How much charge puts ClLi¹⁹⁺'s 2pπ level at −50?

An electron in ℝ³ has H = −½Δ − λ(17/r_A + 3/r_B) in atomic units, with A and B fixed 0.1 apart. 2pπ is the lowest level with axial angular momentum 1. We enclose the coupling λ at which its energy is −50.

Bounds are rounded outwards (lower ones down, upper ones up), and the denominator ⟨P·WP⟩ is rounded down. Gaps come from the printed bounds.

Put ξ = (r_A+r_B)/0.1, η = (r_B−r_A)/0.1 and ψ = (x+iy)e^(−0.5ξ)P(ξ,η), with AB along z. Times 2r_Ar_B, the equation becomes LP = λWP, with W = 2ξ + 1.4η ≥ 0.6 and
LP = −(ξ²−1)(P_ξξ − P_ξ) − 4ξ(P_ξ − 0.5P) − (1−η²)(P_ηη − 0.25P) + 4ηP_η.
L is symmetric for the weight [(ξ²−1)(1−η²)]e^(−ξ), under which ξ and η are independent, with ⟨ξ⟩ = 7/2, ⟨ξ²⟩ = 15, ⟨η²⟩ = 1/5, ⟨η⁴⟩ = 3/35, ⟨η⁶⟩ = 1/21 and ⟨η⁸⟩ = 1/33.

λ is the lowest eigenvalue of this problem, and Temple's bound needs a floor ρ under the second. The values of 1/λ are the eigenvalues of the attraction relative to −½Δ + 50. For one charge Z they are (1/10)Z times 1/2 (once), 1/3, 1/4, …, from hydrogen's levels at m = 1. By Weyl's inequality, the sum's second is at most A's second plus B's first. So 1/λ₂ ≤ (17/10)(1/3) + (3/10)(1/2), and ρ = 60/43 will do. Adding the two top ones already gives λ ≥ 1.

L acts as
L(1) = 0.25 + 2ξ − 0.25η²,
L(η) = 4.25η + 2ξη − 0.25η³,
L(η²) = −2 + 10.25η² + 2ξη² − 0.25η⁴,
so P = 14 + 5η + η² has LP = 1.5 + 28ξ + 21.25η + 10ξη + 6.75η² + 2ξη² − 1.25η³ − 0.25η⁴ and WP = 28ξ + 19.6η + 10ξη + 7η² + 2ξη² + 1.4η³.
Then ⟨P·LP⟩/⟨P·WP⟩ ≈ 1507.981/1487.200, the mean, is between 1.01397 and 1.01398, so λ ≤ 1.01398. The residual f = LP − 1.01WP is
1.5 − 0.28ξ + 1.454η − 0.1ξη − 0.32η² − 0.02ξη² − 2.664η³ − 0.25η⁴.
Averaged over η, f² is about 2.109 − 0.8151ξ + 0.08267ξ², and its exact coefficients give ⟨f²⟩ ≤ 0.497. The variance is at most ⟨f²/W⟩/⟨P·WP⟩, and W ≥ 0.6 puts that under 0.497/(0.6×1487.200) ≤ 0.000557. Temple's bound, mean − variance/(ρ − mean), is λ ≥ 1.01397 − 0.000557/(60/43 − 1.01398) ≥ 1.0125.

Goerisch's device recovers what W ≥ 0.6 wastes: for any polynomial w, ⟨f²/W⟩ ≤ 2⟨fw⟩ − ⟨Ww²⟩ + ⟨(f−Ww)²⟩/0.6. From 0.829 at w = 0, the best w of degrees (0,1) in ξ and η gives 0.787 (λ ≥ 1.01258), (1,2) gives 0.363 (λ ≥ 1.01332), (1,4) gives 0.264 (λ ≥ 1.01350), (2,6) gives 0.162 (λ ≥ 1.01368) and (4,8) gives 0.117 (λ ≥ 1.01376).

At w = 0, dropping any term but the 14 from 14 + 5η + η² leaves [0.73, 1.03] without 5η and [0.997, 1.015] without η².

Lehmann's method maximizes Temple's bound over all P of given degrees in ξ and η, still with ρ = 60/43. The small w has the same degrees as P, and the large w, which the gap refers to, one more in ξ and two more in η. Each row raises whichever degree turns out to help more.
degrees | λ ≥ (small w) | λ ≥ (large w) | λ ≤ | gap/λ | time
(0,0) | 0.757 | 0.983 | 1.029 | 4.5% | 1 ms
(0,1) | 1.0007 | 1.0117 | 1.0144 | 0.27% | 2 ms
(0,2) | 1.01268 | 1.01357 | 1.01397 | 0.039% | 3 ms
(1,2) | 1.01350 | 1.01378 | 1.01392 | 0.014% | 7 ms
(2,2) | 1.013675 | 1.013844 | 1.013905 | 0.0060% | 20 ms
(2,3) | 1.013825 | 1.013867 | 1.013902 | 0.0035% | 30 ms
(3,3) | 1.013872 | 1.013887 | 1.013901 | 0.0014% | 40 ms
(4,3) | 1.0138883 | 1.0138944 | 1.0138998 | 0.00053% | 70 ms
(5,3) | 1.0138941 | 1.0138972 | 1.0138997 | 0.00025% | 0.1 s

By scaling, charges 17 and 3 at the distance 0.1λ have the energy (−50)/λ². By the virial theorem, distance times energy falls as they part, so ClLi¹⁹⁺ at 0.1 has 2pπ above (−50)/1.013897 ≥ −49.32.